Lehmann's bounds on two ³Σ⁺ levels of two electrons on charges 3/2 and 1/2 at R = 1 bohr

Two electrons move in the continuum around fixed point charges: X(1) and X(2) are a distance R apart, where R = 1. In atomic units Ĥ = h₁ + h₂ + 1/r₁₂, with h = −∇²/2 − (3/2)/r_X(1) − (1/2)/r_X(2). Energies omit the Coulomb energy among the centres, (3/4)/1 = 0.75. The point group is C∞v, of whose rotations about the z axis only multiples of 45° are used to sort the states. In the sector ³Σ⁺ (totally symmetric), the levels are E₀ ≤ E₁ ≤ …, with each multiplet counted once. Enclose the lowest few together.

Energy bounds are rounded outwards (lower ones and ρ down, upper ones up), and certified gaps are rounded up. The height above E₀ and its percentage come from the printed bounds.

The states of h below −0.105 are counted by the eigenvalues above 1 of its Birman–Schwinger kernel. Expanding that in 1300 Sturmians, with a bound on the rest, shows that eigenvalue number 31 is at most 0.889, so there are only 30: 10×σ + 6×π + 3×δ + φ. Gaussian orbitals |i⟩ approximate those, and 5×σ + 3×π + δ more allow for correlation. Bounds on their residuals prove h ≥ Σ eᵢ|i⟩⟨i| − 0.105(1 − P), where P projects on all 43. These are the main ones used below, with their radius about the centre of charge, their mean inverse distance from each kind of centre (which shows where they sit) and their e:

orbital | √⟨r²⟩ | ⟨1/r_X(1)⟩ | ⟨1/r_X(2)⟩ | e
1σ | 1.06 | 1.57 | 1.01 | −1.5947
2σ | 2.55 | 0.56 | 0.63 | −0.5424
3σ | 3.62 | 0.44 | 0.36 | −0.4438
4σ | 6.4 | 0.24 | 0.26 | −0.2337
5σ | 5.6 | 0.23 | 0.23 | −0.2246
6σ | 7.8 | 0.20 | 0.18 | −0.2051
7σ | 12 | 0.13 | 0.14 | −0.1298
8σ | 11 | 0.13 | 0.13 | −0.1261

Without repulsion a configuration has its bare energy, the sum of its e. A state with an electron outside P is only known to lie above −1.5947 − 0.105 = −1.6997, a ceiling on every bound from these orbitals. Bazley's projection restores part of the repulsion: by Cauchy–Schwarz, 1/r₁₂ is at least the operator that is (Q r₁₂ Q)⁻¹ on a set Q of configurations and 0 elsewhere, so that replacement lowers every level.

Alone in Q, a configuration is lifted by 1/⟨r₁₂⟩, which is less than its true ⟨1/r₁₂⟩, while the others stay at their bare energies. The lowest few are:

sector | configuration | bare | ⟨r₁₂⟩ | bare + 1/⟨r₁₂⟩ | ⟨1/r₁₂⟩
³Σ⁺ | 1σ 2σ | −1.5947 − 0.5424 = −2.1371 | 2.676 | −1.76 | 0.448
³Σ⁺ | 1σ 3σ | −1.5947 − 0.4438 = −2.0385 | 3.506 | −1.75 | 0.335
³Σ⁺ | 1σ 4σ | −1.5947 − 0.2337 = −1.8284 | 6.084 | −1.66 | 0.210
³Σ⁺ | 1σ 5σ | −1.5947 − 0.2246 = −1.8193 | 5.284 | −1.63 | 0.224
³Σ⁺ | 1σ 6σ | −1.5947 − 0.2051 = −1.7998 | 7.336 | −1.66 | 0.173
³Σ⁺ | 1σ 7σ | −1.5947 − 0.1298 = −1.7245 | 11.17 | −1.63 | 0.120
³Σ⁺ | 1σ 8σ | −1.5947 − 0.1261 = −1.7208 | 10.47 | −1.63 | 0.126

That projection supplies a ρ ≤ Eₙ. Take the lowest n Ritz functions ψ of K correlated Gaussians, with upper bounds λ and residuals r = (Ĥ − λ)ψ. If their matrix of (Ĥ − x)(Ĥ − ρ) has k negative eigenvalues, then at least k levels lie between x and ρ, so Eₙ₋ₖ > x. That is Lehmann's bound. Even with half its kinetic energy, h is certified to stay above −2.8. So with T the electrons' kinetic energy and any s > 0, Ĥ + c ≥ (T + s)/2 for c = 5.6 + s/2. Dividing the product by Ĥ + c gives a weighted bound, in which (ρ + c)μ takes the place of ‖r‖² when x is near λ, for a certified μ ≥ 2⟨r|(T + s)⁻¹|r⟩. For comparison, "one by one" estimates the gap from applying that to single functions from the top down, each taking as its ρ the better of the result for the level above and Bazley's bound on it.

³Σ⁺ has 15·14/2 (σ⊗σ) + 9·8/2 (π⊗π) + 4·3/2 (δ⊗δ) = 147 configurations. With Q made from the lowest orbitals:

orbitals | size of Q | E₀ ≥ | E₁ ≥ | E₂ ≥
2 | 1 | −2.0385 | −1.8284 | −1.8193
5 | 3 | −1.8284 | −1.8193 | −1.7998
7 | 10 | −1.7998 | −1.7731 | −1.7450
13 | 13 | −1.7998 | −1.7725 | −1.7444
17 | 39 | −1.7726 | −1.7485 | −1.7124
30 | 63 | −1.7723 | −1.7483 | ceiling
36 | 93 | −1.7692 | −1.7459 | ceiling
43 | 147 | −1.7640 | −1.7415 | ceiling

Take n = 2, ρ = −1.7, s = 2 and c = 6.6. In brackets is each Ritz value's gap to its weighted lower bound, with both rounded outwards:

K | λ₀ | λ₁ | seconds
8 | −1.739 (3.335) | −1.716 (2.301) | 0.2
16 | −1.7555 (1.5756) | −1.7334 (0.6924) | 0.5
32 | −1.7615 (0.2787) | −1.7390 (0.1796) | 0.9
64 | −1.7625 (0.0217) | −1.7400 (0.0287) | 2.1
128 | −1.7626 (0.0026) | −1.7401 (0.0037) | 6.2
256 | −1.76266 (0.00029) | −1.74015 (0.00054) | 23

At K = 256, the certified gaps compare with the estimates from the matrix's diagonal alone:

level | ‖r‖²/(ρ − λ) | unweighted gap | μ(ρ + c)/(ρ − λ) | weighted gap | one by one
E₀ | 0.0346/0.06266 ≈ 0.55 | 0.87 | 3.54×10⁻⁶·4.9/0.06266 ≈ 0.00028 | 0.00029 | 0.00078
E₁ | 0.0357/0.04015 ≈ 0.89 | 0.58 | 4.31×10⁻⁶·4.9/0.04015 ≈ 0.00053 | 0.00054 | 0.00053

Unweighted, λ − ‖r‖²/(ρ − λ) is lower for the top function (about −2.63) than for the first (−2.31), and counting down from ρ gives the lowest bound to E₀.

level | leading configurations (uncertified) | best enclosure | height above E₀
E₀ | 1σ 2σ 45%, 1σ 3σ 34% | [−1.76295, −1.76266] | —
E₁ | 1σ 3σ 45%, 1σ 2σ 29% | [−1.74069, −1.74015] | [0.02197, 0.02280] (±1.9%)